Raising a lower bound a few operators at a time: one C–N σ bond and one N–N σ bond of methylhydrazine with its N2–N3 bond stretched to 3.55 Å

Methylhydrazine (CH₆N₂, SMILES CNN, with its heavy atoms numbered from the left), with its N2–N3 bond stretched from 1.42 to 3.55 Å. Bond lengths in Å: C–N2 1.45. We keep 4 electrons in 4 localized RHF/cc-pVDZ orbitals, and freeze the other 22. Filled in the mean field: 1 = σ(N2–N3), 2 = σ(C–N2). Empty: 3 = σ*(N2–N3), 4 = σ*(C–N2).

Let a_p and b_p remove an up and a down electron from orbital p, and E_pq = a_p†a_q + b_p†b_q. Then H = Σ h_pq E_pq + ½ Σ (pq|rs) (E_pq E_rs − δ_qr E_ps) is defined by these rounded integrals, with h_pq = h_qp and (pq|rs) = (qp|rs) = (rs|pq). Any others are set to zero. That can drop small repulsion integrals, apart from their mean field, which we add to h. With that and the rounding, this H is only a model of the active space. Energies are in millihartree.
h11 = −1236, h22 = −2236, h33 = −1316, h44 = −1178, h12 = 1, h13 = −356, h14 = 12, h23 = −7, h24 = 170, h34 = 11
(11|11) = 378, (11|22) = 320, (11|33) = 400, (11|44) = 299, (22|22) = 764, (22|33) = 384, (22|44) = 670, (33|33) = 443, (33|44) = 362, (44|44) = 651
(12|12) = 20, (13|13) = 235, (14|14) = 10, (23|23) = 21, (24|24) = 167, (34|34) = 17
(11|12) = 5, (11|13) = −18, (11|23) = 4, (11|24) = −62, (22|12) = −4, (22|13) = 197, (22|14) = −8, (22|24) = −58, (22|34) = 4, (33|12) = 4, (33|13) = 30, (33|23) = 3, (33|24) = −87, (44|12) = −5, (44|13) = 180, (44|14) = −8, (44|23) = −2, (44|24) = −20, (44|34) = 5
(12|14) = −11, (12|23) = 20, (12|24) = −5, (12|34) = −17, (13|14) = −4, (13|24) = −65, (13|34) = 6, (14|23) = −13, (14|24) = −3, (14|34) = 12, (23|34) = −18, (24|34) = −2

E₀ is the lowest energy of this finite-basis H for 4 electrons with total spin 0. ⟨H⟩ is linear in the moments γ_pq = ⟨E_pq⟩ and Γ(pq|rs) = ⟨E_pq E_rs⟩ − δ_qr γ_ps, the spin-free one- and two-electron reduced density matrices (RDMs). As H is real, we can take the state to be real, with γ_pq = γ_qp and Γ(pq|rs) = Γ(rs|pq) = Γ(qp|sr). Minimizing ⟨H⟩ over all values of the moments that meet a chosen set of necessary conditions is a semidefinite program, and gives a lower bound (the variational 2-RDM method, or bootstrap).

Our operators are the excitations E_pq, the triplet excitations M_pq = √6 b_p†a_q, the singlet pairs S_pq = b_q a_p + b_p a_q, the triplet pairs T_pq = √6 a_q a_p, the hole pairs S† and T†, and c_p = √2 a_p and c†. The square roots only clear fractions. Averaging a state over all directions of its spin leaves γ and Γ unchanged, so we always do so, for trial states too. Then γ and Γ determine the averages of our operators' products. Normal ordering gives
⟨E_pq†E_rs⟩ = δ_pr γ_qs + Γ(qp|rs)
⟨M_pq†M_rs⟩ = 3δ_pr γ_qs − Γ(qp|rs) − 2Γ(qs|rp)
⟨S_pq†S_rs⟩ = Γ(pr|qs) + Γ(ps|qr)
⟨T_pq†T_rs⟩ = Γ(pr|qs) − Γ(ps|qr)
For holes, add 2δ_pq w_rs + 2δ_rs w_pq − δ_ps w_rq − δ_rq w_ps to each Γ(pq|rs), where w = δ − γ.

The N-representability conditions that we impose are:
- Sum rules, two for the number of electrons and one for the total spin: Σ γ_pp = 4, Σ_r Γ(pq|rr) = 3γ_pq and Σ_r Γ(pr|rq) = 0.
- Box bounds: 0 ≤ γ_pp ≤ 2, 0 ≤ Γ(pp|qq) ≤ 4, and any other γ is within ±1 and Γ within ±2.
- ⟨A†A⟩ ≥ 0 for each single operator A above.
- The square O†O has ⟨O†O⟩ ≥ 0 for every real combination O of the operators in a chosen basis, so that their moment matrix ⟨A†B⟩ is positive semidefinite. It has a block for each type of operator, and the constant 1 counts as type E. Complete blocks give the P (S, T), Q (S†, T†) and G (E, M) conditions.

This H is small enough to diagonalize, so we do that first. To make a trial state, we take the main kets of the exact lowest state, and optimize and round their amplitudes. This trial state, which we don't normalize, gives an upper bound. In its kets, pq creates the singlet pair a_p†b_q† + a_q†b_p†, and pp creates a_p†b_p†.
ψ = 50|11 22⟩ − 36|22 33⟩ − 4|11 44⟩ + 3|13 22⟩ + 3|33 44⟩ − |12 34⟩ − |24 33⟩
Its energy is U ≈ −4750.573, and its correlation energy, counted from its first ket, is 189. The orbitals hold 1.31, 1.99, 0.69 and 0.01 electrons. By the gap we mean U minus the lower bound, and by a gain or loss a rise or fall of the lower bound. We also solve with complete blocks beforehand, and use that bound and E₀ to judge our progress and decide when to stop.

We start with the operators that come nearest to annihilating ψ, those whose ⟨A†A⟩ in ψ is under 0.7 times its average over all states with this number and spin:
Block E: E14, E21, E23, E24, E34, E44
Block M: all but M12, M13, M31, M32, M41, M42 and M43
Block S: S13, S14, S24, S34, S44
Block S†: S12†, S13†, S22†, S23†, S24†
Block T: all but T12 and T23
Block T†: all but T14† and T34†
Block c: c3, c4
Block c†: c1†, c2†
The bound is then −6506.

At each step we look for single operators or small groups that would rule out the current minimizer, and shortlist them, mainly by cheap estimates that use ψ. We try each candidate by solving again, and keep the one that raises the bound most per operator. Those that we show or work through are picked afterwards: the winner, and a sample that favours large gains and violations. Choices are made before rounding, and ties or very near ties are broken arbitrarily. Gains, losses and computed bounds follow from the rounded gaps, so a very small gain or loss shows as zero. Moments, matrix entries, weights and other diagnostics are each rounded from unrounded values, so they can disagree in the last digits, or show as zero when small. Numbers are computed in floating point unless they are called proved. Proved bounds are rounded outwards, and the windows between them come from the printed numbers, as do percentages. By the minimizer we mean the optimal moments, taken near their analytic centre if they aren't unique.

The dual solution is a certificate: it writes ⟨H⟩ as the bound plus nonnegative terms, such as weighted squares. A term's slack is its value in ψ, so the slacks add up to the gap and show where the bound, or ψ, falls short. In a tight certificate, an operator's square can therefore have a large weight only if the operator nearly annihilates ψ. A certificate's split into squares isn't unique, so squares that we quote in different places can come from different splits.

Step 1. The gap is 1755. We try 43 candidates, and show 11.
Slack in each block or other part of the certificate, leaving out any that rounds to zero: box bounds 1697, single operators 35, E 1, M 6, S 1, S† 1, c 10, c† 4.
(a) The minimizer has Γ(13|42) = 2 (−0.02 in ψ; coefficient −130 in ⟨H⟩, counting every term with this moment), Γ(12|43) = 2 (0.04 in ψ; coefficient −34 in ⟨H⟩), Γ(11|22) = 4 (2.61 in ψ), γ11 = 2, γ33 = 0, Γ(12|21) = −2, Γ(33|44) = 0 and Γ(34|43) = 0. For O = M21 + M43,
⟨O†O⟩ = [3γ11 − 2Γ(11|22) − Γ(12|21)] + [3γ33 − 2Γ(33|44) − Γ(34|43)] − 2[Γ(12|43) + 2Γ(13|42)] = 0.00 + 0.00 − 12.00 = −12.00, against 2.1 in ψ.
Adding M43 would constrain Γ(13|42), Γ(24|33), Γ(12|43), Γ(34|34) and Γ(24|34), whose box-bound terms have slack 263 + 84 + 67 + 34 + 8 = 456. It gains 394.
(b) The minimizer has Γ(11|13) = 1.59 (0.08 in ψ; coefficient −36 in ⟨H⟩), γ13 = −0.41, Γ(11|11) = 2, Γ(11|33) = 0 and Γ(13|31) = 0. For O = S11† − S13†,
⟨O†O⟩ = [4 − 4γ11 + 2Γ(11|11)] + [2 − γ11 − γ33 + Γ(11|33) + Γ(13|31)] − 2[2Γ(11|13) − 2γ13] = 0.00 + 0.00 − 8.00 = −8.00, against 1.1 in ψ.
Adding S11† would constrain Γ(12|12), whose box-bound term has slack 40. It gains 232.
(c) The minimizer has Γ(13|24) = 2 (0.02 in ψ; coefficient −130 in ⟨H⟩) and Γ(14|23) = 2 (0.03 in ψ; coefficient −26 in ⟨H⟩). For A = S12† and B = S34†,
⟨A†A⟩ = 2 − γ11 − γ22 + Γ(11|22) + Γ(12|21) = 0
⟨A†B⟩ = Γ(13|24) + Γ(14|23) = 4, ⟨B†B⟩ = 2 − γ33 − γ44 + Γ(33|44) + Γ(34|43) = 2
So O = A − 0.8B has ⟨O†O⟩ = −5.1, against 0.76 in ψ.
Adding S34† would constrain Γ(13|24), Γ(24|33), Γ(14|23) and γ24, whose box-bound terms have slack 257 + 84 + 51 + 2 = 394. It gains 106.
Gains from other candidates: E13 and E31 → 844; E13, E31 and E33 → 1078; M12 → 412; M13 → 318; S11, S22 and S33 → 990; S33 → 250; S44† → 331; T34† → 4.
We keep E13 and E31. To see why E13 and E31 go together, note that E13|22 33⟩ = E31|11 22⟩. These kets have amplitudes −36 and 50 in ψ, so they cancel in E13 + 0.72 E31. Its square averages to 0.016 in ψ, against 0.69 for E13 alone. The new certificate has E31 in the square of E13 + 0.81 E31 − 0.55 E24 + 0.14 E44 + …, with weight 145, and its cross terms with E31 supply all of the coefficient −130 of Γ(13|24) in ⟨H⟩.

Step 2. The gap is 911. We try 38 candidates, and show 12.
(a) The minimizer has Γ(12|42) = 2 (0.00 in ψ; coefficient −10 in ⟨H⟩) and Γ(14|24) = 2 (0.00 in ψ; coefficient −6 in ⟨H⟩). For A = M14, B = M21 and C = M42,
⟨A†A⟩ = 3γ44 − 2Γ(11|44) − Γ(14|41) = 0.01
⟨A†B⟩ = −3Γ(12|14) = 0.00, ⟨B†B⟩ = 3γ11 − 2Γ(11|22) − Γ(12|21) = 0.02
⟨A†C⟩ = −3Γ(14|24) = −6, ⟨B†C⟩ = −3Γ(12|42) = −6, ⟨C†C⟩ = 3γ22 − 2Γ(22|44) − Γ(24|42) = 5.95
So O = A + B + C has ⟨O†O⟩ = −18, against 6.0 in ψ.
Adding M42 would constrain Γ(24|24), Γ(24|33), Γ(12|42), Γ(14|24) and 2 more, whose box-bound terms have slack 307 + 84 + 20 + 12 + 10 = 433. It gains 326.
(b) The minimizer has Γ(24|24) = −2 (−0.16 in ψ; coefficient 167 in ⟨H⟩), Γ(22|22) = 1.98 and Γ(44|44) = 0.01. For O = S44 + 0.6 S22,
⟨O†O⟩ = 2Γ(44|44) + 0.72Γ(22|22) + 2.4Γ(24|24) = 0.02 + 1.43 − 4.80 = −3.35, against 1.1 in ψ.
Adding S22 would constrain Γ(24|24) and Γ(12|42), whose box-bound terms have slack 307 + 20 = 327. It gains 316.
(c) The minimizer has Γ(13|33) = −2 (−0.06 in ψ; coefficient 60 in ⟨H⟩), γ11 = 1.42, γ13 = −0.41, γ33 = 0.58, Γ(13|13) = −1.52, Γ(13|31) = 0.58 and Γ(33|33) = 0.00. For O = E33 + 0.8 E13 + 0.8 E31,
⟨O†O⟩ = [γ33 + Γ(33|33)] + 0.64[γ33 + Γ(13|31)] + 0.64[γ11 + Γ(13|31)] + 1.6Γ(13|33) + 1.6[γ13 + Γ(13|33)] + 1.28Γ(13|13) = 0.58 + 0.74 + 1.28 − 3.20 − 3.86 − 1.95 = −6.41, against 1.3 in ψ.
Adding E33 would constrain Γ(13|33) and Γ(24|33), whose box-bound terms have slack 187 + 84 = 271. It gains 234.
Gains from other candidates: E11 → 31; E42 → 326; M13 → 232; M43 → 169; S12 → 64; S22 and S33 → 566; S33† → 73; T23 → 143; c4† → 1.
We keep M42, which moves an electron from σ(C–N2) to σ*(C–N2) and flips its spin.

Step 3. The gap is 585. We try 33 candidates.
Terms with most slack, taking at most one from each block: 96(2 + Γ(13|33)) has 187; 40(2 − Γ(24|33)) has 78.
The off-diagonal moments that lower the minimizer's energy most, relative to ψ, are Γ(13|22) = −0.92 (0.04 in ψ; coefficient 394 in ⟨H⟩), Γ(24|33) = 2 (0.04 in ψ; coefficient −174 in ⟨H⟩), Γ(13|13) = −1.44 (−0.94 in ψ; coefficient 235 in ⟨H⟩) and Γ(13|33) = −2 (−0.06 in ψ; coefficient 60 in ⟨H⟩).
As a check, we then solve for each operator not yet in block E, with these gains: the constant → 2; E11 → 120; E12 → 168; E22 → 3; E32 → 119; E33 → 236; E41 → 116; E42 → 9; E43 → 156.
And for each not yet in block M: M12 → 165; M13 → 279; M31 → 117; M32 → 144; M41 → 145; M43 → 140.
And for each not yet in block S: S11 → 62; S12 → 84; S22 → 12; S23 → 120; S33 → 211.
And for each not yet in block S†: S11† → 213; S14† → 97; S33† → 81; S34† → 94; S44† → 13.
And for each not yet in block T: T12 → 75; T23 → 137.
And for each not yet in block T†: T14† → 137; T34† → 75.
The same check in block c gives only gains that round to zero.
The best of these is also the best of our candidates. We keep M13, which moves an electron from σ*(N2–N3) to σ(N2–N3) and flips its spin. The new certificate has M13 in the square of M13 + 0.76 M11 + 0.37 M24 + 0.29 M42 + …, with weight 23, and its cross terms with M13 supply all of the coefficient −34 of Γ(12|43) in ⟨H⟩.

Step 4. The gap is 306. We try 33 candidates, and show 8.
(a) The minimizer has Γ(12|12) = −2 (0.00 in ψ; coefficient 20 in ⟨H⟩), γ11 = 1.21, γ22 = 1.92, Γ(11|11) = 0.85 and Γ(22|22) = 1.87. For O = S22† + 0.9 S11†,
⟨O†O⟩ = [4 − 4γ22 + 2Γ(22|22)] + 0.81[4 − 4γ11 + 2Γ(11|11)] + 3.6Γ(12|12) = 0.06 + 0.70 − 7.20 = −6.44, against 1.1 in ψ.
Adding S11† would constrain Γ(12|12), whose box-bound term has slack 40. It gains 37.
(b) The minimizer has Γ(34|34) = −2 (0.00 in ψ; coefficient 17 in ⟨H⟩), γ33 = 0.79, γ44 = 0.08, Γ(33|44) = 0.12 and Γ(34|43) = −0.06. For O = M34 − 0.8 M43,
⟨O†O⟩ = [3γ44 − 2Γ(33|44) − Γ(34|43)] + 0.64[3γ33 − 2Γ(33|44) − Γ(34|43)] + 4.8Γ(34|34) = 0.06 + 1.40 − 9.60 = −8.14, against 1.3 in ψ.
Adding M43 would constrain Γ(24|33) and Γ(34|34), whose box-bound terms have slack 84 + 34 = 118. It gains 108.
(c) The minimizer has Γ(11|24) = −1.97 (0.00 in ψ; coefficient −124 in ⟨H⟩) and Γ(24|42) = 0.00. For O = E24 + 0.6 E11,
⟨O†O⟩ = [γ44 + Γ(24|42)] + 0.36[γ11 + Γ(11|11)] + 1.2Γ(11|24) = 0.08 + 0.74 − 2.36 = −1.54, against 1.0 in ψ.
Adding E11 gains 67.
Gains from other candidates: E32 → 81; E33 → 74; M12 → 121; S11 and S33 → 71; S33 → 34.
We keep M12, which moves an electron from σ(C–N2) to σ(N2–N3) and flips its spin. The new certificate has M12 in the square of M14 + 0.45 M23 + 0.23 M21 − 0.22 M12 + …, with weight 65, and its cross terms with M12 supply all of the coefficient 20 of Γ(12|12) in ⟨H⟩.

Step 5. The gap is 185.2. We try 30 candidates, and show 7.
Terms with most slack: the square of M13 + 0.87 M11 − 0.7 M24 + 0.54 M42 + … with weight 17 has 55; 21(2 + Γ(23|23)) has 42; 17(2 + Γ(34|34)) has 34.
(a) The minimizer has Γ(14|23) = 1.00 (0.03 in ψ; coefficient −26 in ⟨H⟩), Γ(13|24) = 0.32 (0.02 in ψ; coefficient −130 in ⟨H⟩), Γ(11|22) = 2.36, Γ(12|21) = −1.17, Γ(33|44) = 0.14 and Γ(34|43) = −0.06. For O = S34 − 0.7 S12,
⟨O†O⟩ = [Γ(33|44) + Γ(34|43)] + 0.49[Γ(11|22) + Γ(12|21)] − 1.4[Γ(13|24) + Γ(14|23)] = 0.08 + 0.58 − 1.85 = −1.19, against 0.57 in ψ.
Adding S12 gains 16.5.
(b) The minimizer has Γ(23|23) = −2 (0.00 in ψ; coefficient 21 in ⟨H⟩), γ22 = 1.92, γ33 = 0.81, Γ(22|33) = 1.52 and Γ(23|32) = −0.70. For O = M23 − 0.8 M32,
⟨O†O⟩ = [3γ33 − 2Γ(22|33) − Γ(23|32)] + 0.64[3γ22 − 2Γ(22|33) − Γ(23|32)] + 4.8Γ(23|23) = 0.09 + 2.19 − 9.60 = −7.32, against 2.5 in ψ.
Adding M32 would constrain Γ(23|23), whose box-bound term has slack 42. It gains 54.1.
Gains from other candidates: E32 → 44.9; E43 → 39.1; M43 → 36.0; S11 → 18.7; S33 → 33.7.
We keep M32, which moves an electron from σ(C–N2) to σ*(N2–N3) and flips its spin.

Step 6. The gap is 131.1. We try 31 candidates, and show 9.
Slack by part: box bounds 54, E 10, M 66, S 1.
(a) The minimizer has Γ(34|34) = −2 (0.00 in ψ; coefficient 17 in ⟨H⟩), γ33 = 0.84, γ44 = 0.08 and Γ(34|43) = −0.05. For O = E34 + 0.8 E43,
⟨O†O⟩ = [γ44 + Γ(34|43)] + 0.64[γ33 + Γ(34|43)] + 1.6Γ(34|34) = 0.03 + 0.51 − 3.20 = −2.66, against 0.45 in ψ.
Adding E43 would constrain Γ(34|34), whose box-bound term has slack 34. It gains 34.9.
(b) The minimizer has Γ(33|33) = 0.37 and Γ(44|44) = 0.06. For O = S44 + 0.9 S33,
⟨O†O⟩ = 2Γ(44|44) + 1.62Γ(33|33) + 3.6Γ(34|34) = 0.12 + 0.60 − 7.20 = −6.48, against 1.1 in ψ.
Adding S33 would constrain Γ(34|34), whose box-bound term has slack 34. It gains 36.7.
(c) The minimizer has Γ(14|14) = −2 (0.00 in ψ; coefficient 10 in ⟨H⟩), Γ(11|11) = 0.69 and Γ(13|13) = −1.42. For O = S44 + 0.9 S33 + 0.8 S11,
⟨O†O⟩ = 2Γ(44|44) + 1.62Γ(33|33) + 1.28Γ(11|11) + 3.6Γ(34|34) + 3.2Γ(14|14) + 2.88Γ(13|13) = 0.12 + 0.60 + 0.88 − 7.20 − 6.40 − 4.09 = −16.09, against 0.1 in ψ.
Adding S11 and S33 would constrain Γ(34|34) and Γ(14|14), whose box-bound terms have slack 34 + 20 = 54. They gain 97.8, and separately they gain 19.3 and 36.7.
Gains from other candidates: E11 → 2.8; M31 → 38.8; M41 → 26.4; M43 → 37.8; S11† and S33† → 45.0; S11†, S33† and S44† → 98.9.
We keep S11 and S33. Note that S33|22 33⟩ = S11|11 22⟩. These kets have amplitudes −36 and 50 in ψ, so they cancel in S33 + 0.72 S11. Its square averages to 0.002 in ψ, against 1.4 for S33 alone. The new certificate has S11 in the square of S33 + 0.74 S11 + 0.16 S24 + 0.1 S14 + …, with weight 56, and its cross terms with S11 supply 166 of the coefficient 235 of Γ(13|13) in ⟨H⟩.

If a square averages to −v at the minimizer, forcing it up to zero should raise the bound by about kv²/2, where k is its stiffness. A new operator often gains more than that, since it allows other squares too. One extra solve gives the stiffness of every square: 1/k = gᵀ(∇²Φ)⁻¹g, where g is the gradient of that average with respect to the independent moments, and Φ = −μ Σ log det is the interior-point solver's barrier, summed over the blocks and scalar inequalities, at the central path's point with μ = gap/200. These estimates can be a poor guide, so we leave them out at steps where box bounds account for much of the gap, and out of a step's table, or its set of worked examples, if that has an estimate far above the gap.

Step 7. The gap is 33.3. We try 30 candidates, and show 9.
Terms with most slack: the square of M14 − 0.43 M24 − 0.28 M34 − 0.28 M23 + … with weight 94 has 13.
add | lowest eigenvector of the enlarged matrix | eigenvalue −v | eigenvector's square in ψ | k | kv²/2 | gain
E11 | 0.6 E24 − 0.6 E13 − 0.5 E31 + 0.1 E11 + … | −0.029 | 0.028 | 6000 | 2.5 | 2.7
E33, E42 | 0.8 E24 − 0.4 E13 − 0.3 E31 − 0.2 E34 + … | −0.11 | 0.061 | 1200 | 7.3 | 8.8
E42 | 0.8 E24 − 0.4 E13 − 0.4 E31 + 0.2 E42 + … | −0.054 | 0.030 | 5300 | 7.7 | 5.0
M31 | 0.7 M24 − 0.5 M13 + 0.4 M31 − 0.2 M42 + … | −0.34 | 0.083 | 26 | 1.5 | 5.1
M41 | 0.7 M21 − 0.6 M23 + 0.2 M11 − 0.2 M41 + … | −0.082 | 0.10 | 1400 | 4.7 | 7.2
S22 | 0.7 S44 + 0.4 S33 + 0.4 S13 + 0.2 S22 + … | −0.073 | 0.051 | 820 | 2.2 | 2.1
S23 | 0.6 S14 + 0.6 S34 − 0.5 S24 − 0.2 S23 + … | −0.024 | 0.022 | 2900 | 0.8 | 1.4
S34† | 0.8 S12† + 0.5 S23† − 0.3 S34† + 0.2 S13† + … | −0.092 | 0.077 | 340 | 1.4 | 3.0
S44† | 0.8 S22† + 0.6 S13† + 0.2 S44† − 0.04 S23† + … | −0.065 | 0.035 | 1700 | 3.6 | 4.0
We keep M41, which moves an electron from σ(N2–N3) to σ*(C–N2) and flips its spin.

Step 8. The gap is 26.05. We try 28 candidates, and show 7.
(a) The minimizer has Γ(13|24) = 0.12 (0.02 in ψ; coefficient −130 in ⟨H⟩) and Γ(24|24) = −0.34 (−0.16 in ψ; coefficient 167 in ⟨H⟩). For A = E24, B = E13, C = E31 and D = E42,
⟨A†A⟩ = γ44 + Γ(24|42) = 0.062
⟨A†B⟩ = Γ(13|42) = −0.029, ⟨B†B⟩ = γ33 + Γ(13|31) = 0.70
⟨A†C⟩ = Γ(13|24) = 0.121, ⟨B†C⟩ = Γ(13|13) = −0.922, ⟨C†C⟩ = γ11 + Γ(13|31) = 1.33
⟨A†D⟩ = Γ(24|24) = −0.34, ⟨B†D⟩ = Γ(13|24) = 0.12, ⟨C†D⟩ = Γ(13|42) = −0.03, ⟨D†D⟩ = γ22 + Γ(24|42) = 1.94
So O = A − 0.6B − 0.5C + 0.2D has ⟨O†O⟩ = −0.074, against 0.041 in ψ.
Adding E42 would give the enlarged matrix the lowest eigenvalue −0.045, whose eigenvector's square has stiffness 5500, which suggests a gain of 5.6. It gains 3.79.
(b) The minimizer has Γ(14|23) = 0.13 (0.03 in ψ; coefficient −26 in ⟨H⟩) and Γ(13|24) = 0.12 (0.02 in ψ; coefficient −130 in ⟨H⟩). For A = M13, B = M24 and C = M31,
⟨A†A⟩ = 3γ33 − 2Γ(11|33) − Γ(13|31) = 2.00
⟨A†B⟩ = −2Γ(12|43) − Γ(13|42) = −0.109, ⟨B†B⟩ = 3γ44 − 2Γ(22|44) − Γ(24|42) = 0.18
⟨A†C⟩ = −3Γ(13|13) = 2.765, ⟨B†C⟩ = −Γ(13|24) − 2Γ(14|23) = −0.38, ⟨C†C⟩ = 3γ11 − 2Γ(11|33) − Γ(13|31) = 3.90
So O = A − 0.8B − 0.8C has ⟨O†O⟩ = −0.12, against 0.051 in ψ.
Adding M31 would give eigenvalue −0.18 and stiffness 24, so we expect 0.39. It gains 2.27.
Gains from other candidates: M43 → 0.91; S12 → 0.57; S11† and S33† → 4.17; S44† → 1.75; T14† → 1.01.
We keep E42, which moves an electron from σ(C–N2) to σ*(C–N2). Note that E24|11 44⟩ = E42|11 22⟩. These kets have amplitudes −4 and 50 in ψ, so they cancel in E24 + 0.08 E42. Its square averages to 0.0016 in ψ, against 0.015 for E24 alone. The new certificate has E42 in the square of E24 − 0.43 E13 − 0.32 E31 + 0.16 E42 + …, with weight 95, and its cross terms with E42 supply 30 of the coefficient 167 of Γ(24|24) in ⟨H⟩.

Step 9. The gap is 22.26. We try 26 candidates, and show 10.
add | eigenvector | −v | in ψ | k | kv²/2 | gain
1 | 0.8 E34 − 0.5 E24 + 0.3 E14 + 0.1 + … | −0.0087 | 0.019 | 2900 | 0.11 | 0.20
E41 | 0.8 E23 + 0.3 E13 + 0.2 E31 − 0.2 E41 + … | −0.051 | 0.062 | 180 | 0.23 | 0.37
M31 | 0.7 M24 − 0.5 M13 + 0.5 M31 − 0.1 M42 + … | −0.36 | 0.072 | 21 | 1.4 | 3.74
M43 | 0.6 M33 − 0.5 M44 − 0.4 M23 − 0.2 M43 + … | −0.070 | 0.087 | 270 | 0.66 | 1.26
S12 | 0.9 S34 − 0.2 S12 − 0.1 S11 + 0.1 S14 + … | −0.066 | 0.070 | 280 | 0.61 | 1.36
S23 | 0.6 S24 − 0.6 S34 − 0.5 S14 + 0.2 S23 + … | −0.023 | 0.024 | 3500 | 0.93 | 1.45
S11† | 0.9 S13† + 0.2 S22† − 0.2 S24† − 0.1 S11† + … | −0.020 | 0.0061 | 7500 | 1.5 | 2.03
S11†, S33†, S34† | 0.6 S11† + 0.5 S33† + 0.4 S22† + 0.4 S12† + … | −0.15 | 0.043 | 170 | 1.9 | 6.44
S34† | 0.9 S12† + 0.4 S23† − 0.2 S34† + 0.2 S13† + … | −0.058 | 0.057 | 370 | 0.62 | 1.49
T23 | T24 + 0.2 T34 + 0.1 T23 − 0.1 T14 + … | −0.031 | 0.035 | 950 | 0.46 | 1.11
We keep M31, which moves an electron from σ(N2–N3) to σ*(N2–N3) and flips its spin. Note that M13|22 33⟩ = −M31|11 22⟩. These kets have amplitudes −36 and 50 in ψ, so they cancel in M13 − 0.72 M31. Its square averages to 0.006 in ψ, against 2.0 for M13 alone. The new certificate has M31 in the square of M11 + 0.99 M13 − 0.6 M31 − 0.48 M33 + …, with weight 19, and its cross terms with M31 supply 68 of the coefficient 235 of Γ(13|13) in ⟨H⟩.

Step 10. The gap is 18.52. We try 25 candidates, and show 9.
Slack by part: E 2.2, M 14.3, S 1.1, S† 0.7, T 0.1, T† 0.1.
Terms with most slack: the square of M21 − 0.82 M23 + 0.69 M14 − 0.48 M44 + … with weight 52 has 6.0; the square of E24 − 0.27 E13 − 0.24 E31 + 0.15 E42 + … with weight 163 has 2.2.
add | eigenvector | −v | in ψ | k | kv²/2 | gain
1 | 0.8 E34 − 0.4 E24 + 0.4 E14 + 0.1 + … | −0.012 | 0.022 | 1800 | 0.13 | 0.36
E12 | 0.8 E34 + 0.5 E14 − 0.2 E12 − 0.1 E21 + … | −0.021 | 0.018 | 1200 | 0.26 | 0.22
E33 | 0.8 E24 − 0.5 E34 − 0.2 E13 − 0.2 E33 + … | −0.053 | 0.049 | 1800 | 2.5 | 4.04
M43 | 0.7 M23 + 0.5 M44 − 0.4 M33 + 0.2 M43 + … | −0.079 | 0.11 | 340 | 1.1 | 2.05
S22 | 0.7 S44 + 0.5 S33 + 0.4 S11 + 0.1 S22 + … | −0.049 | 0.027 | 920 | 1.1 | 1.21
S23 | 0.6 S24 − 0.6 S34 − 0.4 S14 + 0.2 S23 + … | −0.022 | 0.025 | 2900 | 0.70 | 1.17
S11†, S33† | 0.7 S22† + 0.6 S11† + 0.5 S33† − 0.05 S23† + … | −0.15 | 0.015 | 120 | 1.4 | 3.88
S33† | 0.8 S13† + 0.6 S22† + 0.1 S33† − 0.1 S23† + … | −0.031 | 0.021 | 1500 | 0.72 | 1.07
S44† | 0.9 S22† + 0.3 S13† + 0.2 S24† + 0.1 S44† + … | −0.052 | 0.016 | 1500 | 2.0 | 1.77
We keep E33, which counts the electrons in σ*(N2–N3). The new certificate has E33 in the square of E24 − 0.24 E13 − 0.21 E31 + 0.14 E42 − 0.08 E33 + …, with weight 195, and its cross terms with E33 supply −34 of the coefficient −174 of Γ(24|33) in ⟨H⟩.

Step 11. The gap is 14.48. We try 25 candidates, and show 9.
(a) The minimizer has Γ(33|44) = 0.06 (0.01 in ψ) and Γ(11|44) = 0.044 (0.018 in ψ). For A = E44, B = E11, C = E22 and D = E33,
⟨A†A⟩ = γ44 + Γ(44|44) = 0.064
⟨A†B⟩ = Γ(11|44) = 0.044, ⟨B†B⟩ = γ11 + Γ(11|11) = 2.57
⟨A†C⟩ = Γ(22|44) = 0.002, ⟨B†C⟩ = Γ(11|22) = 2.570, ⟨C†C⟩ = γ22 + Γ(22|22) = 3.90
⟨A†D⟩ = Γ(33|44) = 0.061, ⟨B†D⟩ = Γ(11|33) = 0.010, ⟨C†D⟩ = Γ(22|33) = 1.358, ⟨D†D⟩ = γ33 + Γ(33|33) = 1.38
So O = A − 0.9B + 0.9C − 0.9D has ⟨O†O⟩ = −0.11, against less than 0.001 in ψ.
Adding E11 and E22 would give eigenvalue −0.044 and stiffness 3500, so we expect 3.4. They gain 5.64, and separately they gain 0.29 and 0.25.
(b) The minimizer has γ33 = 0.701 (0.686 in ψ) and γ44 = 0.043 (0.015 in ψ). For A = T13†, B = T24† and C = T34†,
⟨A†A⟩ = 6 − 3γ11 − 3γ33 + Γ(11|33) − Γ(13|31) = 0.002
⟨A†B⟩ = Γ(12|34) − Γ(14|32) = 0.0004, ⟨B†B⟩ = 6 − 3γ22 − 3γ44 + Γ(22|44) − Γ(24|42) = 0.000
⟨A†C⟩ = 3γ14 + Γ(13|34) − Γ(14|33) = −0.16, ⟨B†C⟩ = −3γ23 + Γ(23|44) − Γ(24|43) = 0.08, ⟨C†C⟩ = 6 − 3γ33 − 3γ44 + Γ(33|44) − Γ(34|43) = 3.84
So O = A − 0.7B + 0.06C has ⟨O†O⟩ = −0.011, against 0.016 in ψ.
Adding T34† would give eigenvalue −0.0084 and stiffness 3600, so we expect 0.13. It gains 0.32.
Gains from other candidates: S22 → 1.34; S11† → 1.63; S11† and S33† → 5.52; S33† → 0.83; S34† → 0.09; S44† → 1.60; T23 → 1.33.
We keep E11 and E22. The sum E22 + E44 counts the electrons in σ(C–N2) and σ*(C–N2) together, and that number fluctuates much less than its parts: its variance is 0 in ψ, against 0.027 for E22 alone. The new certificate has E22 in the square of E11 − 0.95 E13 − 0.93 E22 − 0.9 E44 − 0.71 E31 + …, with weight 63, and its cross terms with E22 supply 195 of the coefficient 394 of Γ(13|22) in ⟨H⟩.

Step 12. The gap is 8.84. We try 19 candidates.
Slack by part: E 1.5, M 6.5, S 0.3, S† 0.3, T 0.1, T† 0.1.
Off the diagonal, the energy is lowered most by Γ(24|24) = −0.20 (−0.16 in ψ; coefficient 167 in ⟨H⟩), Γ(13|24) = 0.06 (0.02 in ψ; coefficient −130 in ⟨H⟩) and γ13 = 0.026 (0.021 in ψ; coefficient −712 in ⟨H⟩).
As a check, we then solve for each operator not yet in block E, with these gains: the constant → 0.00; E12 → 1.73; E32 → 0.16; E41 → 0.26; E43 → 1.00.
And for each not yet in block M: M43 → 0.32.
And for each not yet in block S: S12 → 0.30; S22 → 1.40; S23 → 0.53.
And for each not yet in block S†: S11† → 0.23; S14† → 0.14; S33† → 1.13; S34† → 0.02; S44† → 0.22.
And for each not yet in block T: T12 → 0.01; T23 → 0.74.
And for each not yet in block T†: T14† → 0.74; T34† → 0.01.
The best of these is also the best of our candidates. We keep E12, which moves an electron from σ(C–N2) to σ(N2–N3).

Step 13. The gap is 7.11. We try 18 candidates, and show 8.
Terms with most slack: the square of E34 − 0.56 E21 − 0.3 E23 − 0.18 E24 + … with weight 99 has 2.2; the square of M23 − 0.56 M14 − 0.4 M24 − 0.23 M21 + … with weight 32 has 2.1.
add | eigenvector | −v | in ψ | k | kv²/2 | gain
E32 | 0.7 E23 − 0.5 E14 − 0.4 E34 + 0.09 E32 + … | −0.0068 | 0.019 | 20000 | 0.46 | 0.92
E43 | 0.6 E21 − 0.5 E34 − 0.3 E44 − 0.1 E43 + … | −0.0093 | 0.015 | 10000 | 0.43 | 0.87
S22 | 0.7 S44 + 0.6 S33 + 0.4 S11 + 0.1 S22 + … | −0.049 | 0.018 | 1200 | 1.4 | 1.01
S11†, S33† | 0.7 S22† + 0.6 S11† + 0.5 S33† + 0.08 S13† + … | −0.23 | 0.015 | 140 | 3.7 | 2.59
S33† | 0.8 S13† + 0.6 S22† − 0.1 S24† + 0.1 S33† + … | −0.027 | 0.020 | 1900 | 0.69 | 0.86
S44† | 0.8 S22† + 0.6 S13† + 0.1 S23† + 0.08 S44† + … | −0.010 | 0.0051 | 4300 | 0.22 | 0.21
T23 | 0.9 T24 + 0.4 T13 − 0.1 T14 + 0.08 T23 + … | −0.010 | 0.012 | 4800 | 0.24 | 0.47
T14† | 0.9 T13† + 0.4 T24† + 0.1 T23† − 0.08 T14† + … | −0.010 | 0.012 | 4800 | 0.24 | 0.47
We keep S11† and S33†. Note that S11†|22 33⟩ = S33†|11 22⟩. These kets have amplitudes −36 and 50 in ψ, so they cancel in S11† + 0.72 S33†. Its square averages to 0.002 in ψ, against 1.4 for S11† alone. The new certificate has S33† in the square of S24† − 0.57 S11† − 0.41 S33† − 0.31 S22† + …, with weight 38, and its cross terms with S33† supply 19 of the coefficient 21 of Γ(23|23) in ⟨H⟩.

With 17 operators added, the bound is −4755.09 and the gap is 4.52. We stop here to keep the program small.

To judge what completing one block would gain, we can add up kv²/2 over the negative eigenvectors that it would have at the last minimizer:
block | lowest eigenvalue | Σ kv²/2 | gain
E | −0.0058 | 0.38 | 0.66
M | −0.010 | 0.07 | 0.16
S | −0.0089 | 0.57 | 0.68
S† | −0.011 | 0.39 | 0.82
T | −0.0057 | 0.16 | 0.26
T† | −0.0057 | 0.16 | 0.26
Completing every block, which gives all of P, Q and G, would leave a gap of 3.35. Adding the T1 and T2 conditions as well, ⟨O†O + OO†⟩ ≥ 0 for every cubic O, would leave 1.378.

The sum-of-squares certificate for the conditions that we chose, rounded to rational numbers and verified in exact arithmetic, proves E₀ ≥ −4755.09. These are some of its main squares:
weight | operator | slack
292 | E24 − 0.19 E13 − 0.17 E31 − 0.1 E34 + … | 0.47
192 | M24 + 0.19 M33 + 0.17 M11 − 0.1 M42 + … | 0.93
74 | E11 − 0.96 E22 + 0.92 E33 − 0.91 E44 + … | 0.10
34 | S24 + 0.51 S33 + 0.37 S34 + 0.35 S11 + … | 0.13
33 | S13† − 0.57 S11† + 0.43 S12† − 0.35 S33† + … | 0.07
27 | M13 + 0.74 M11 − 0.69 M31 + 0.32 M33 + … | 0.50
Since E24 takes an electron from the nearly empty σ*(C–N2), it nearly annihilates ψ, and its square averages to only 0.015 there.

With the trial state, we have proved −4755.09 ≤ E₀ ≤ −4750.57, a window of 4.52, or 2.4% of ψ's correlation energy. Our earlier diagonalization gave E₀ ≈ −4751.95, so the lower bound is off by 3.14 and the upper by 1.38.